IMS localization for one electron and a row of nuclei

(a) One electron has H = −∇² − Σ2Zᵢ/rᵢ in Rydberg units, with fixed charges Z = (1, 1, 3) on a line at x = (0, 3, 6). Enclose its lowest energy E₀, without the nuclei's repulsion.
(b) As in (a), with x = (0, 10, 20).
(c) As in (a), with x = (0, 16, 32).

Bounds are rounded outwards (lower ones down, upper ones up), and each ramp's cost is rounded up. Percentage gaps come from the rounded numbers as printed.

(a) Sharing the kinetic energy in proportion to the charges gives the united atom's energy. The united atom gives E₀ ≥ −(1 + 1 + 3)² = −25. To use the distances, write H = ΣJHJ − Σ|∇J|² for cut-offs J on overlapping slabs, with ΣJ² = 1. A cosine ramp of width w costs π²/(4w²) < 5/(2w²), and a slab pays for its narrower ramp. With the kinetic energy a slab's own nucleus gives at least −Z², and each other one at least −2Z over its distance from the slab.

With the ramps on [3/2, 11/4] and [4, 21/4], the slabs give
  around x = 0: −1 − 8 − 24/13 − 8/5 = −809/65 > −12.45
  around x = 3: −1 − 4/3 − 8 − 8/5 = −179/15 > −11.94
  around x = 6: −9 − 1/2 − 2 − 8/5 = −131/10 = −13.1
and E₀ is at least the least of these.

The 1s state of charge Z has ⟨1/r⟩ = 1/R − (1/R + Z)e^(−2ZR) about a point at distance R. The 1s state at x = 6 gives E₀ ≤ −9 − 1/3 + 19e^(−36)/3 − 2/3 + 20e^(−18)/3 < −9.99.

So −13.10 ≤ E₀ ≤ −9.99, a gap of 31% of the upper bound's size.

(b) The united atom gives E₀ ≥ −(1 + 1 + 3)² = −25.

With the ramps on [6, 9] and [15, 19], the slabs give
  around x = 0: −1 − 2 − 6/11 − 5/18 = −757/198 > −3.83
  around x = 10: −1 − 1/3 − 6 − 5/18 = −137/18 > −7.62
  around x = 20: −9 − 2/15 − 2/5 − 5/32 = −4651/480 > −9.69
and E₀ is at least the least of these.

The 1s state at x = 20 gives E₀ ≤ −9 − 1/10 + 61e^(−120)/10 − 1/5 + 31e^(−60)/5 < −9.29.

So −9.69 ≤ E₀ ≤ −9.29, a gap of 4.3% of the upper bound's size.

(c) The united atom gives E₀ ≥ −(1 + 1 + 3)² = −25.

With the ramps on [10, 15] and [25, 31], the slabs give
  around x = 0: −1 − 2 − 6/17 − 1/10 = −587/170 > −3.453
  around x = 16: −1 − 1/5 − 6 − 1/10 = −73/10 = −7.3
  around x = 32: −9 − 2/25 − 2/9 − 5/72 = −5623/600 > −9.372
and E₀ is at least the least of these.

The 1s state at x = 32 gives E₀ ≤ −9 − 1/16 + 97e^(−192)/16 − 1/8 + 49e^(−96)/8 < −9.187.

So −9.372 ≤ E₀ ≤ −9.187, a gap of 2.0% of the upper bound's size.